15 particles with the inverse-cube repulsion 1/r³ in a periodic 2D cell

15 identical classical particles lie in a periodic cell of area 15, which is a 1 : √2 rectangle. They and their images interact by v(r) = 1/r³. Enclose e₀, the least value of the energy per particle e.

Bounds, including those on the frustration, are rounded outwards (lower ones down, upper ones up). Gaps come from the printed bounds.

The edges are 3.257, 4.606, and the wave exp(2πik·x) with indices (n₁ n₂) has k² = q/21.213, where q = 2n₁² + n₂². Take Ewald's split v = s + w with s = ∫ exp(−τr²) τ^(1/2) dτ/Γ(3/2) over τ > π, and let a hat denote the Fourier transform. Then e = b + ½ Σ s(r) + ½ Σ m ŵ(k). The first sum is over a particle's partners and images, averaged over particles, and the second over k ≠ 0, with m = |Σ exp(2πik·x)|²/225. The constant is b = [ŵ(0) − w(0)]/2 = 4.18879. Both sums are nonnegative, so e₀ ≥ 4.188.

A Bravais lattice fits if its reciprocal basis has integer indices with determinant ±15. The best found are:
basis | q | first three r (partners) | ½ Σ s | ½ Σ m ŵ | e, at most
(3 2) (0 5) | 22, 25 | 1.018 (2), 1.086 (2), 1.128 (2) | 0.1634 | 0.1066 | 4.4588
(3 1) (0 5) | 19, 25 | 0.946 (2), 1.086 (2), 1.266 (2) | 0.2109 | 0.1310 | 4.5307
(1 4) (3 −3) | 18, 27 | 0.921 (2), 1.128 (2), 1.247 (2) | 0.234 | 0.142 | 4.565
(3 0) (0 5) | 18, 25 | 0.921 (2), 1.086 (2), 1.424 (4) | 0.2413 | 0.1463 | 4.577
None of 304 numerical descents beats the first.

Following Delsarte and Yudin, move a function g(x) = Σ g_k cos(2πk·x)/15 from the first sum to the second. Both stay nonnegative if g lies below s summed over images and g_k ≥ −ŵ(k), and the bound rises by [g₀ − g(0)]/2. Linear programs find g, and Taylor bounds on boxes prove the inequality. Gaps are relative to the 0.270 between b and the upper bound. Unused waves have g_k = 0, so their ½ Σ m ŵ is dropped, which is listed for the best trial on the same scale. The relaxed (dual) optimum can give an unused wave an impossible m ≤ −0.002, and the first with k² < 5.5 is named.
q up to | waves | lower bound | gap | dropped | violated | seconds
6 | 14 | 4.237 | 82% | 39% | m(2 0) = −0.37 | 0.2
12 | 30 | 4.338 | 45% | 39% | m(2 3) = −0.27 | 0.2
22 | 50 | 4.3748 | 31% | 20% | m(3 4) = −0.064 | 0.3
44 | 100 | 4.4516 | 2.7% | under 0.1% | m(4 4) = −0.097 | 0.3
68 | 154 | 4.4548 | 1.5% | under 0.1% | m(5 5) = −0.0091 | 0.7
102 | 234 | 4.4551 | 1.4% | under 0.1% | m(7 3) = −0.014 | 1.7
So 4.4551 ≤ e₀ ≤ 4.4588.

Some waves of the best certificate, with m averaged over those related by symmetry (uncertified; 0 means zero within the solvers' tolerance):
indices | number | q | k | ŵ | ŵ + g_k | m, relaxed | m, trial
(0 1) | 2 | 1 | 0.217 | 5.81 | 6.34 | 0 | 0
(1 0) | 2 | 2 | 0.307 | 3.99 | 4.39 | 0 | 0
(1 1) | 4 | 3 | 0.376 | 2.92 | 3.22 | 0 | 0
(1 3) | 4 | 11 | 0.720 | 0.444 | 0.340 | 0 | 0
(2 2) | 4 | 12 | 0.752 | 0.362 | 0.276 | 0 | 0
(0 4) | 2 | 16 | 0.868 | 0.164 | 0.0344 | 0 | 0
(2 3) | 4 | 17 | 0.895 | 0.136 | 0.0390 | 0 | 0
(1 4) | 4 | 18 | 0.921 | 0.112 | 0.0060 | 0 | 0
(3 0) | 2 | 18 | 0.921 | 0.112 | 0 | 0.0050 | 0
(3 1) | 4 | 19 | 0.946 | 0.0931 | 0 | 0.0084 | 0
(3 2) | 4 | 22 | 1.018 | 0.0536 | 0 | 0.45 | 0.50
(2 4) | 4 | 24 | 1.064 | 0.0373 | 0 | 0.059 | 0
(0 5) | 2 | 25 | 1.086 | 0.0312 | 0 | 0.92 | 1
(1 5) | 4 | 27 | 1.128 | 0.0218 | 0 | 0.019 | 0
(3 3) | 4 | 27 | 1.128 | 0.0218 | 0 | 0.50 | 0.50
(4 0) | 2 | 32 | 1.228 | 0.00909 | 0 | 0.040 | 0
(2 5) | 4 | 33 | 1.247 | 0.00765 | 0.0300 | 0 | 0
(4 1) | 4 | 33 | 1.247 | 0.00765 | 0 | 0.0042 | 0
(3 4) | 4 | 34 | 1.266 | 0.00644 | 0.0290 | 0 | 0
(0 6) | 2 | 36 | 1.303 | 0.00457 | 0.0074 | 0 | 0
Over all waves, and from unrounded values, the trial's ½ Σ (ŵ + g_k) m is under 1% of the gap, and its pairs' s − g is the rest.

The infinite triangular crystal has e = 4.4464. This cell provably frustrates it, by between 0.0087 and 0.013 per particle.